A particle in a polyiamond of 30 triangles

▲A ▼B ▲C ·· ·· ·· ·· ·· ··
·· ▲D ▼E ▲F ▼G ▲H ▼I ·· ··
▲J ▼K ▲L ▼M ▲N ▼O ▲P ▼Q ··
▼R ▲S ▼T ▲U ▼V ▲W ▼X ▲Y ▼Z
·· ·· ▲a ▼b ·· ▼c ·· ▼d ··

These equilateral triangles of side 1 are joined along their common edges. Bound the lowest eigenvalue λ₁ of the continuum −∇² with hard walls. How fast do the bounds converge?

Bounds are rounded outwards (lower ones down, upper ones up), and the tabulated levels μ are rounded down. Gaps and errors come from the printed numbers.

The area is 15√3/2, so Faber–Krahn gives λ₁ ≥ 1.398. Along the three lattice directions, chord lengths ℓ are at most (5, 5, 4) in V; (5, 4, 4) in N; (4, 4, 4) in O. Each chord costs at least π²/ℓ², |∇ψ|² is 2/3 of the three squared derivatives' sum, and no triangle, listed or not, has a smaller Σ1/ℓ² than the first, so λ₁ ≥ (2π²/3)(1/25 + 1/25 + 1/16) ≥ 0.9376.

Crouzeix–Raviart functions are linear on each triangle and match only at edge midpoints. Their lowest level μ obeys μu = 16u − 4s, where s sums u over the other edges of an edge's two triangles. By Collatz–Wielandt, the largest s/u for any positive u on the 34 inner edges bounds μ from below:

edge | u | s | s/u ≤
AB | 2 | 7 | 3.500
BC | 7 | 2 + 22 = 24 | 3.429
CE | 22 | 7 + 27 + 45 = 79 | 3.591
DE | 27 | 22 + 30 + 45 = 97 | 3.593
DK | 30 | 27 + 27 + 54 = 108 | 3.600
EF | 45 | 22 + 27 + 42 + 69 = 160 | 3.556
FG | 42 | 45 + 69 + 34 = 148 | 3.524
FM | 69 | 45 + 42 + 75 + 85 = 247 | 3.580
GH | 34 | 42 + 25 + 55 = 122 | 3.589
HI | 25 | 34 + 55 = 89 | 3.560
HO | 55 | 34 + 25 + 79 + 60 = 198 | 3.600
JK | 27 | 30 + 12 + 54 = 96 | 3.556
JR | 12 | 27 + 14 = 41 | 3.417
KL | 54 | 30 + 27 + 75 + 62 = 194 | 3.593
LM | 75 | 69 + 54 + 62 + 85 = 270 | 3.600
LT | 62 | 54 + 75 + 37 + 57 = 223 | 3.597
MN | 85 | 69 + 75 + 79 + 83 = 306 | 3.600
NO | 79 | 55 + 85 + 83 + 60 = 283 | 3.583
NV | 83 | 85 + 79 + 68 + 66 = 298 | 3.591
OP | 60 | 55 + 79 + 31 + 50 = 215 | 3.584
PQ | 31 | 60 + 50 = 110 | 3.549
PX | 50 | 60 + 31 + 52 + 37 = 180 | 3.600
RS | 14 | 12 + 37 = 49 | 3.500
ST | 37 | 62 + 14 + 57 = 133 | 3.595
TU | 57 | 62 + 37 + 68 + 38 = 205 | 3.597
UV | 68 | 83 + 57 + 38 + 66 = 244 | 3.589
Ub | 38 | 57 + 68 + 11 = 136 | 3.579
VW | 66 | 83 + 68 + 52 + 33 = 236 | 3.576
WX | 52 | 50 + 66 + 33 + 37 = 186 | 3.577
Wc | 33 | 66 + 52 = 118 | 3.576
XY | 37 | 50 + 52 + 15 + 15 = 132 | 3.568
YZ | 15 | 37 + 15 = 52 | 3.467
Yd | 15 | 37 + 15 = 52 | 3.467
ab | 11 | 38 | 3.455

So μ ≥ 16 − 4×18/5 = 8/5, from DK, HO, LM, MN and PX. Liu's bound 1/λ₁ ≤ 1/μ + (0.1893h)² allows for what such functions miss on triangles of side h. With h = 1 it gives λ₁ ≥ 1.513. From above, take a continuous piecewise linear ψ with these values on the lattice with h = 1/2, where dots lie on the wall:

     ·   ·   ·
   ·   0   1   ·
 ·   ·   ·   3   ·   ·   ·   ·   ·
       ·   7  10  10   7   3   ·
     ·   8  15  17  15  10   ·   ·   ·
   ·   7  15  19  20  16   9   3   ·
 ·   4  10  16  18  17  13   7   ·   ·   ·
   ·   4   8  11  12  10   7   3   1   ·
     ·   ·   ·   5   ·   3   ·   1   ·
           ·   1   ·   ·   ·   ·   ·
         ·   ·   ·       ·       ·

With Σψ² = 4344 and Σψψ′ = 11282 over neighbouring pairs, λ₁ ≤ 32(13032 − 11282)/(13032 + 11282) ≤ 2.304. On finer meshes, the same two methods give:

h | edges | μ | lower | upper | gap/upper | time
1/2 | 158 | 1.90809 | 1.8760 | 2.2921 | 18% | 10 ms
1/4 | 676 | 2.0068 | 1.9978 | 2.1543 | 7.3% | 30 ms
1/8 | 2792 | 2.046619 | 2.04427 | 2.10589 | 2.9% | 90 ms
1/16 | 11344 | 2.06298 | 2.06238 | 2.08749 | 1.2% | 1.0 s (also bounding λ₂ to λ₅)

Given λ₂ ≥ 4.35 from the last mesh, Lehmann–Goerisch with 3217 quartic functions narrows this to 2.07484 ≤ λ₁ ≤ 2.07496.

Against λ₁ ≈ 2.07490, halving h divides the lower bound's error by 2.58, 2.52 and 2.45 in turn, and the upper bound's by 2.74, 2.56 and 2.46. The widest corners are 300°, where ψ grows as r^(3/5), so the factor should tend to 2^(6/5) = 2.30 rather than 4.